A spin-1 Coulomb problem with Rashba coupling, in a Zeeman field

In effective atomic units, H = ½p² + ½(S_xp_y − S_yp_x) − 0.25S_z − 1/r, with spin-1 matrices S. Enclose E, the second level with J_z = L_z + S_z = 1, in the 2D continuum.

Bounds, including intermediate ones, are rounded outwards (lower ones down, upper ones up), and each ε up to which W ≥ 0 is proved is rounded down. Gaps and percentages come from the printed numbers.

Without the attraction, H₀ has the lowest band ½p² − √((½p_y)² + (½p_x)² + 0.25²). At its minimum the spin lies along the field, and the energy is E₀ = −0.25.

Giving 0.295p² to the attraction puts its second level in this sector, n = 3/2, at −(2/9)/0.59. Then the band of H₀ − 0.295p² starts at −0.5²/0.82 − 0.41·0.25²/0.5 ≥ −0.3562. Together, E ≥ −0.7329.

To prove E ≥ ε, show that H − ε has at most one negative eigenvalue. For a share t of the kinetic energy, write H − ε = [t(p² + λ²)/2 − 1/r] + W. The bracket is diagonal in the Sturmians, which are Coulomb functions with the common exponent λ and ⟨1/r⟩ = 1. Its entries are tλn − 1, with n = radial nodes + |m| + ½, so only the first few are negative. If W ≥ 0, then W ≥ WP(PWP)⁻¹PW for any projector P (Aronszajn), and with P on a few Sturmians that leaves a finite matrix.

Now P takes all Sturmians with n ≤ N. The upper bound is Rayleigh–Ritz's in the same shells, with its own λ, and both are checked in interval arithmetic.
N | functions | λ | t | lower | upper | gap/binding | seconds, given λ
3/2 | 3 | 1 | 0.54 | −0.600 | −0.472 | 0.43 | 0.009
5/2 | 6 | 0.8 | 0.6 | −0.5580 | −0.535 | 0.077 | 0.009
9/2 | 12 | 1 | 0.48 | −0.548686 | −0.54845 | 7.9e-4 | 0.009
13/2 | 18 | 1 | 0.48 | −0.54858981 | −0.54858842 | 4.7e-6 | 0.009
19/2 | 27 | 1 | 0.48 | −0.54858928937 | −0.54858928900 | 1.2e-9 | 0.01
The binding energy obeys 0.29858928900 ≤ E₀ − E ≤ 0.29858928937, and relative gaps use its lower end. The earlier lower bound falls short of the best upper one by 62% (shared kinetic energy).

At N = 9/2 and λ = 1, a small t leaves more Sturmians with tλn < 1, and a large t makes W ≥ 0 fail sooner:
t | 1/(tλ) | W ≥ 0 is proved up to ε = | lower
0.05 | 20.0 | −0.2754 | none found
0.1 | 10.0 | −0.3014 | none found
0.3 | 3.33 | −0.4161 | −0.54924
0.48 | 2.08 | −0.5454 | −0.548686
0.73 | 1.37 | −0.8618 | −0.862

The best Ritz function's moments (uncertified) are ⟨1/r⟩ ≈ 0.495, ⟨r⟩ ≈ 2.86, ⟨S_xp_y − S_yp_x⟩ ≈ −0.350 and ⟨S_z⟩ ≈ 0.854. The weights of abs(m) = 0, 1 and 2 are 0.86671, 0.12064 and 0.01265.

Other levels, bounded the same way:
sector | level | lower | upper | level − E ≥ | ≤
J_z = 0 | 1 | −2.24171 | −2.24170 | −1.69313 | −1.69311
J_z = 2 | 1 | −0.59820 | −0.59819 | −0.04962 | −0.04960
J_z = −1 | 1 | −1.89145 | −1.89144 | −1.34287 | −1.34285
J_z = 1 | 1 | −2.36682 | −2.36681 | −1.81824 | −1.81822

Varying a factor on the coupling:
factor | E₀ | binding at least | at most
0.3 | −0.25 | 0.22808 | 0.22809
0.7 | −0.25 | 0.25665 | 0.25667
1 | −0.25 | 0.29858 | 0.29859
1.4 | −0.3088 | 0.33136 | 0.33137